Weighted cluster bounds for the Hubbard model on the stacked honeycomb lattice at n = 1

Spin-½ electrons move on an infinite three-dimensional lattice with sites A and B in each cell. Each cell's bonds, with the far end's cell offset in brackets, are of two types:
  α: A–B, B–A(1,0,0), B–A(0,1,0), with t = 1
  β (between layers): A–A(0,0,1), B–B(0,0,1), with t = 0.25
Each site has five bonds.

  H = −Σ_bonds t T_ij + Σ_sites (U/2) q_i²,

with T_ij = Σ_σ (c†_iσ c_jσ + h.c.) and q_i = n_i − 1. Here U = 16. There is n = 1 electron per site, and e is the ground-state energy per site. How well do clusters of 2 to 8 sites, and stars, bound e from below?

Bounds are rounded outwards (lower ones down, upper ones up), and levels are rounded down unless marked “about”. Unless stated otherwise, gaps and percentages come from the printed numbers.

Single bonds. Sharing each site's terms equally among its bonds writes H as a sum of two-site operators h.
  α, 3 per cell: h = −T_12 + 1.6(q_1² + q_2²). Its covalent and even ionic singlets form [[0, −2], [−2, 3.2]]. With N = 0 to 4 electrons the lowest levels are 3.2, 0.6, 1.6 − 0.4√41 ≥ −0.9613, 0.6 and 3.2.
  β, 2 per cell: h = −0.25 T_12 + 1.6(q_1² + q_2²). Its covalent and even ionic singlets form [[0, −0.5], [−0.5, 3.2]]. The levels are 3.2, 1.35, 1.6 − 0.1√281 ≥ −0.0764, 1.35 and 3.2.
The minima add, so e ≥ [3 × (−0.9613) + 2 × (−0.0764)]/2 ≥ −1.5184.

Stars. Give each site its own terms and half of each of its bonds. Its neighbours then enter through a single orbital 2, with hopping ½√(Σt²).
  Σt² = 3 × 1² + 2 × 0.25², so h = −√0.78125 T_12 + 8 q_1², with lowest levels 8, 4 − 0.125√1074 ≥ −0.0965, 4 − 0.75√34 ≥ −0.3733, 4 − 0.125√1074 ≥ −0.0965 and 8 for N = 0 to 4.
So e ≥ 2 × (−0.3733)/2 = −0.3733.

Upper bounds come from trial states. Uncorrelated sites, filled at random so as to minimize just the on-site terms, have energy 0. A Hartree–Fock state in a doubled cell (local spins up to 0.49, hardly any net spin) gives e ≤ −0.1929. Separate rods holding 8/15 of the bonds, in matrix-product states of bond dimension 120, give e ≤ −0.2060. A gap is the distance from a lower bound to −0.2060, relative to the energy 0.2060 gained over the uncorrelated sites.

Anderson's clusters. Averaging a ground state over the lattice's symmetries keeps its energy and gives equivalent terms equal means. All sites are equivalent. So if a cluster operator h has the same total coefficient, for each type of term, as one cell of H, then 2e = ⟨h⟩, which is at least the lowest level λ of h over all sectors of particle number and Sᶻ. Particle–hole symmetry makes a chemical potential unnecessary. A cluster's means refer to the lowest state of h, or to a mixture if there are several. The table gives the lower bound on e when each total is shared equally, and when the shares are optimized. Sites are named by position, so B100 is site B of cell (1,0,0).
row | sites | shape | bonds | largest sector | equal weights | optimized | gap | seconds
(a) | A000 B000 A001 | path | 1α 1β | 9 | −1.3589 | −1.0146 | 393% | <0.1
(b) | A000 B000 A001 B001 | 4-ring | 2α 2β | 36 | −1.0041 | −1.0041 | 387% | <0.1
(c) | A000 B000 B001 A010 | star | 2α 1β | 36 | −0.7692 | −0.4913 | 138% | <0.1
(d) | A000 B000 A001 B001 A010 | 4-ring, one dangling site | 3α 2β | 100 | −0.7240 | −0.4883 | 137% | 0.3
(e) | A000 B000 B001 A010 A100 | star | 3α 1β | 100 | −0.6005 | −0.3291 | 60% | 0.1
(f) | A000 B000 A001 B001 A010 A011 | two 4-rings | 4α 3β | 400 | −0.6033 | −0.4805 | 133% | 0.3
(g) | B000 A001 B001 B002 A011 A101 | star | 3α 2β | 400 | −0.6775 | −0.3158 | 53% | 0.3
(h) | B000 B001 A010 B010 A100 B100 A110 | 6-ring, one dangling site | 6α 1β | 1225 | −0.5032 | −0.4211 | 104% | 1
(i) | A000 B000 A001 B001 B002 A011 A101 | 4-ring, three dangling sites | 4α 3β | 1225 | −0.6790 | −0.3153 | 53% | 3
(j) | B000 B001 A010 B010 A011 A100 B100 A110 | 4-ring, 6-ring | 7α 2β | 4900 | −0.4849 | −0.4081 | 98% | 10
(k) | A000 B000 A001 B001 A002 B002 A011 A101 | two 4-rings, two dangling sites | 5α 4β | 4900 | −0.6697 | −0.3149 | 53% | 12
With equal weights (f), (g), (i) and (k) each lose to some smaller cluster. Optimized, (e) with 5 sites beats every equal-weight row. At equal size, optimized (c) beats (b), (e) beats (d) and (g) beats (f) despite having fewer bonds.

Number the sites as listed, from 1. Row (a) has bonds α 12, β 13. Its optimized weights round to
  h = −3 T_12 − 0.5 T_13 + 11.59 q_1² + 4.41 q_2².
With 0, 1, 2, … electrons the lowest levels are about 16.00, 3.30, −2.029, −2.029, −2.029, 3.30, 16.00. The proved minimum gives e ≥ −2.0293/2 ≥ −1.0147. A separate certificate, not shown, has less rounded coefficients, and its own minimum over all particle numbers gives −1.0146.

Row (e) has bonds α 12 24 25, β 23. Its optimized weights round to
  h = −3(T_12 + T_24 + T_25)/3 − 0.5 T_23 + 2.24(q_1² + q_4² + q_5²)/3 + 13.78 q_2² − 0.02 q_3².
The levels are about 16.00, 1.98, 0.63, −0.03, −0.663, −0.658, −0.663, −0.03, 0.63, 1.98, 16.00. The proved minimum gives e ≥ −0.6632/2 = −0.3316. A separate certificate with less rounded coefficients gives −0.3291.

Row (g) has bonds α 23 35 36, β 13 34. Its optimized weights round to
  h = −3(T_23 + T_35 + T_36)/3 − 0.5(T_13 + T_34)/2 + 2.17(q_2² + q_5² + q_6²)/3 + 13.83 q_3².
The levels are about 16.00, 1.94, 0.62, −0.02, −0.625, −0.631, −0.631, −0.631, −0.625, −0.02, 0.62, 1.94, 16.00. The proved minimum gives e ≥ −0.6315/2 ≥ −0.3158.

Row (k) has bonds α 12 34 47 48 56, β 13 24 35 46. In its certificate, h is the sum over rows of the coefficient times the average of the operators.
operators | equal share | mean at equal shares (uncertified) | optimized coefficient, rounded
T_ij on α bonds, total −3:
  T_12, T_56 | 2/5 | 1.03 | 0
  T_34 | 1/5 | 0.67 | −1.01
  T_47, T_48 | 2/5 | 0.68 | −1.99
T_ij on β bonds, total −0.5:
  T_13, T_35 | 1/2 | 0.05 | −0.03
  T_24, T_46 | 1/2 | 0.05 | −0.47
q_i², total 16:
  q_1², q_5² | 1/4 | 0.07 | 0
  q_2², q_6² | 1/4 | 0.07 | 0.01
  q_3² | 1/8 | 0.05 | 0.81
  q_4² | 1/8 | 0.13 | 13.79
  q_7², q_8² | 1/4 | 0.05 | 1.39
The levels are about 16.00, 1.98, 0.64, −0.02, −0.614, −0.625, −0.630, −0.630, −0.630, −0.630, −0.630, −0.625, −0.614, −0.02, 0.64, 1.98, 16.00. The proved minimum gives e ≥ −0.6304/2 = −0.3152. A separate certificate with less rounded coefficients gives −0.3149. Equal weights let ⟨T_12⟩ exceed ⟨T_34⟩ by 0.36, and the optimum brings both to about 0.43. Sites 1 and 5 end up nearly unused.

Reweighting (k) gains 0.3548, or 77% of its gap at equal weights. By the unrounded bounds of separate runs, reweighting only q_i² gives 31% of that gain and only T_ij gives 9%.

The gap 0.1089 of (k) splits among the terms of H by the difference of their uncertified means:
term | coefficient per site | mean in the bound | in the best trial state | part of the gap
T_ij on α bonds | −1.5 | 0.428 | 0.271 | 0.236
T_ij on β bonds | −0.25 | 0.098 | 0.000 | 0.025
q_i² | 8 | 0.044 | 0.025 | −0.152

Result: −0.3149 ≤ e ≤ −0.2060, a gap of 53%. The lower bound comes from the separate certificate for row (k). The best mean-field energy found, −0.1929, is too high by 0.0131 to 0.1220.